Zero-energy scattering off a soft barrier

(a) In three dimensions H = −∇² + V (ħ²/2m = 1), with V = 20 + 20r − 40r² for r < 1 and V = 0 beyond. The regular zero-energy solution with ℓ = 0 has the radial part 1 − a/r outside. Enclose a.
(b) As in (a), with V = 20 + 40r − 60r² in place of 20 + 20r − 40r².
(c) As in (a), with V = 20 + 60r − 80r² in place of 20 + 20r − 40r².

Bounds are rounded outwards (lower ones down, upper ones up). Gaps and percentages come from the rounded numbers as printed.

(a) Write that part as f. Then f + Kf = 1, where K takes each rⁿ in Vf to (n + 3 − rⁿ⁺²)/((n + 2)(n + 3)). K is positive for the product (f, g) = ∫Vfg r²dr, and a = (1, (1 + K)⁻¹1). The Born terms are mₖ = (1, Kᵏ1).

m₀ = (1, 1) = 20/3 + 5 − 8 = 11/3. As K ≥ 0, a ≤ 11/3 < 3.667.

K1 = 20/3 − 10r²/3 − 5r³/3 + 2r⁴, so m₁ = (1, K1) = 400/9 + 100/3 − 200/3 − 50/3 + 20 + 40/3 − 80/9 = 170/9. Schwinger's a ≥ 2(1, g) − (g, (1 + K)g) with constant g gives a ≥ m₀²/(m₀ + m₁) = (11/3)²/(203/9) = 121/203 > 0.596.

m₂ = (K1, K1) = 8000/27 + 2000/9 − 1600/3 − 2000/9 + 18800/63 + 700/3 − 500/3 − 710/9 + 3320/99 + 260/9 − 160/13 = 2682970/27027. The same step on m₀ − a = (1, K(1 + K)⁻¹1) gives a ≤ m₀ − m₁²/(m₁ + m₂) = 11/3 − (170/9)²/(3193480/27027) < 0.648.

So 0.596 ≤ a ≤ 0.648, a gap of 8.3% of a itself. Numerically (uncertified) a ≈ 0.6298. On the same scale the lower bound misses it by 5.4%, and the upper bounds 3.667 and 0.648 by 482% and 2.9%. The partial sums of the Born series Σ(−1)ᵏmₖ are 3.67, −15.2 and 84.0, and it diverges, since its terms have begun to grow.

(b) m₀ = (1, 1) = 20/3 + 10 − 12 = 14/3. As K ≥ 0, a ≤ 14/3 < 4.667.

K1 = 25/3 − 10r²/3 − 10r³/3 + 3r⁴, so m₁ = (1, K1) = 500/9 + 250/3 − 340/3 − 100/3 + 380/21 + 40 − 20 = 1910/63. Schwinger's a ≥ 2(1, g) − (g, (1 + K)g) with constant g gives a ≥ m₀²/(m₀ + m₁) = (14/3)²/(2204/63) = 343/551 > 0.622.

m₂ = (K1, K1) = 12500/27 + 6250/9 − 9500/9 − 5000/9 + 1000/3 + 7000/9 − 26600/81 − 1880/9 − 260/33 + 130 − 540/13 = 2324780/11583. The same step on m₀ − a = (1, K(1 + K)⁻¹1) gives a ≤ m₀ − m₁²/(m₁ + m₂) = 14/3 − (1910/63)²/(18731630/81081) < 0.689.

So 0.622 ≤ a ≤ 0.689, a gap of 10% of a itself. Numerically (uncertified) a ≈ 0.6631. On the same scale the lower bound misses it by 6.2%, and the upper bounds 4.667 and 0.689 by 604% and 3.9%. The partial sums of the Born series Σ(−1)ᵏmₖ are 4.67, −25.7 and 175, and it diverges, since its terms have begun to grow.

(c) m₀ = (1, 1) = 20/3 + 15 − 16 = 17/3. As K ≥ 0, a ≤ 17/3 < 5.667.

K1 = 10 − 10r²/3 − 5r³ + 4r⁴, so m₁ = (1, K1) = 200/3 + 150 − 520/3 − 50 + 20/3 + 80 − 320/9 = 400/9. Schwinger's a ≥ 2(1, g) − (g, (1 + K)g) with constant g gives a ≥ m₀²/(m₀ + m₁) = (17/3)²/(451/9) = 289/451 > 0.640.

m₂ = (K1, K1) = 2000/3 + 1500 − 5600/3 − 1000 + 10400/63 + 5300/3 − 47900/81 − 1070/3 − 5840/33 + 1040/3 − 1280/13 = 28780250/81081. The same step on m₀ − a = (1, K(1 + K)⁻¹1) gives a ≤ m₀ − m₁²/(m₁ + m₂) = 17/3 − (400/9)²/(32383850/81081) < 0.721.

So 0.640 ≤ a ≤ 0.721, a gap of 12% of a itself. Numerically (uncertified) a ≈ 0.6874. On the same scale the lower bound misses it by 6.9%, and the upper bounds 5.667 and 0.721 by 724% and 4.9%. The partial sums of the Born series Σ(−1)ᵏmₖ are 5.67, −38.8 and 316, and it diverges, since its terms have begun to grow.